The magnetization curve of the spin-(½, 1) XXZ bond-alternating chain with single-ion anisotropy

Each cell n ∈ ℤ has spins aₙ and bₙ of lengths ½ and 1 (ħ = 1), and

H = H₀ − h Sᶻ_total, with H₀ = Σₙ [−(aˣₙbˣₙ + aʸₙbʸₙ) − 0.25 aᶻₙbᶻₙ + 0.75 (bˣₙaˣₙ₊₁ + bʸₙaʸₙ₊₁) + 0.1875 bᶻₙaᶻₙ₊₁ + 2 (bᶻₙ)²].

Bound M, the ground state's Sᶻ per cell, for h ≥ 0.

Bounds on energies, M and h are rounded outwards (lower ones down, upper ones up). Widths come from the printed bounds.

Let e(h) be the ground-state energy per cell. At h = 1.8, the translates of

K = −(aˣ₂bˣ₂ + aʸ₂bʸ₂) − 0.25 aᶻ₂bᶻ₂ + 0.5 (bˣ₁aˣ₂ + bʸ₁aʸ₂) + 0.25 (bˣ₂aˣ₃ + bʸ₂aʸ₃) + 0.4 bᶻ₁aᶻ₂ − 0.2125 bᶻ₂aᶻ₃ + 0.5 (bᶻ₁)² + 1.5 (bᶻ₂)² − 1.7 aᶻ₂ − 0.1 aᶻ₃ − 0.7 bᶻ₁ − 1.1 bᶻ₂

add up to H. The lowest sectors of K begin at −1.100 for total Sᶻ = 0 (10 states), −1.2481 for 1 (8), −1.220 for 2 (4) and −0.73125 for 3 (1). So e(1.8) ≥ −1.249.

Below, L ≤ e comes in the same way from clusters of up to seven spins, with the best added operator that cancels between translates. These are separate certificates, which are not printed, and L(1.8) = −1.22429 improves on the bound from K. A matrix-product state with ⟨H₀⟩ ≤ ε and magnetization m (both rounded safely) gives e ≤ U = ε − hm, rounded up. Reversing all spins shows that M ≥ 0 for h > 0. A ground state at h is a trial state at h′, so (h′ − h)M ≤ U(h) − L(h′), and the best h′ on each side gives the last column. A cluster certificate proves M = 1.5 for h > 2.554.

h | ε | m | U | L | proved M
0 | −0.4703 | 0 | −0.4703 | −0.487 | within ±0.14
0.2 | −0.4553 | 0.1487 | −0.485 | −0.498 | 0 to 0.29
0.4 | −0.3992 | 0.3316 | −0.5318 | −0.543 | 0.16 to 0.47
0.6 | −0.32351 | 0.5 | −0.62351 | −0.62448 | 0.402 to 0.501
0.8 | −0.32351 | 0.5 | −0.72351 | −0.72432 | 0.4951 to 0.5008
1 | −0.32351 | 0.5 | −0.82351 | −0.82429 | 0.4975 to 0.5010
1.2 | −0.32351 | 0.5 | −0.92351 | −0.92429 | 0.4983 to 0.5013
1.4 | −0.32351 | 0.5 | −1.02351 | −1.02429 | 0.4987 to 0.5020
1.6 | −0.32351 | 0.5 | −1.12351 | −1.12429 | 0.4990 to 0.5039
1.8 | −0.32351 | 0.5 | −1.22351 | −1.22429 | 0.499 to 0.513
2 | −0.1911 | 0.5664 | −1.3239 | −1.3261 | 0.49 to 0.79
2.2 | 0.4444 | 0.8711 | −1.472 | −1.48 | 0.72 to 1.02
2.4 | 1.0039 | 1.1141 | −1.6699 | −1.676 | 0.94 to 1.31
2.6 | 1.96875 | 1.5 | −1.93125 | −1.93125 | 1.5

The trial energy −0.32351 − 0.5h exceeds L(0.6) by at most 0.00097 and L(1.8) by at most 0.00078, so 0.5 − 0.00097/(h − 0.6) ≤ M ≤ 0.5 + 0.00078/(1.8 − h) in between. For 0.9 ≤ h ≤ 1.5, this keeps M within 0.4967 to 0.5026, where 1/2 is 1/3 of saturation. The trial state at h = 0.6 has, averaged over n, ⟨aᶻₙ⟩ = 0.386, ⟨bᶻₙ⟩ = 0.114, ⟨aˣₙbˣₙ + aʸₙbʸₙ⟩ = 0.341, ⟨aᶻₙbᶻₙ⟩ = −0.010, ⟨bˣₙaˣₙ₊₁ + bʸₙaʸₙ₊₁⟩ = −0.297, ⟨bᶻₙaᶻₙ₊₁⟩ = 0.003 and ⟨(bᶻₙ)²⟩ = 0.119.

At h = 1.2, the rows 0.6 and 1.8 give (−0.62448 + 0.92351)/0.6 ≤ M ≤ (−0.92351 + 1.22429)/0.6. That interval depends on the cluster (a run of sites in the order a₁, b₁, a₂, …) as follows.

best of up to three clusters of each length, by the sum of both L | L(0.6) | L(1.8) | M(1.2) | width, as a part of saturation | time
b₁a₂b₂ | −0.77 | −1.262 | 0.25 to 0.57 | 21% | 0.1 s
a₁…b₂ | −0.648 | −1.248 | 0.459 to 0.541 | 5.5% | 0.2 s
b₁…b₃ | −0.635 | −1.2276 | 0.480 to 0.507 | 1.8% | 0.3 s
a₁…b₃ | −0.6274 | −1.2274 | 0.493 to 0.507 | 0.93% | 0.4 s
first table (up to 7 spins) | −0.62448 | −1.22429 | 0.4983 to 0.5013 | 0.20% | 3 s

The rounded table can't prove an exactly flat plateau, but it limits how wide one can be. A state of magnetization M has ⟨H₀⟩ ≥ L + hM for every row of the first table. To be a ground state it must lie at or below every trial energy, which is possible only between the fields listed here for chosen values of M.

M | ⟨H₀⟩ ≥ | lowest h | highest h
0 | −0.487 | 0 | (−0.4553 + 0.487)/0.1487 ≤ 0.22
1/2 | −0.32429 | (−0.32429 + 0.3992)/(0.5 − 0.3316) ≥ 0.44 | (−0.1911 + 0.32429)/(0.5664 − 0.5) ≤ 2.01
1 | 0.724 | (0.724 − 0.4444)/(1 − 0.8711) ≥ 2.16 | (1.0039 − 0.724)/(1.1141 − 1) ≤ 2.46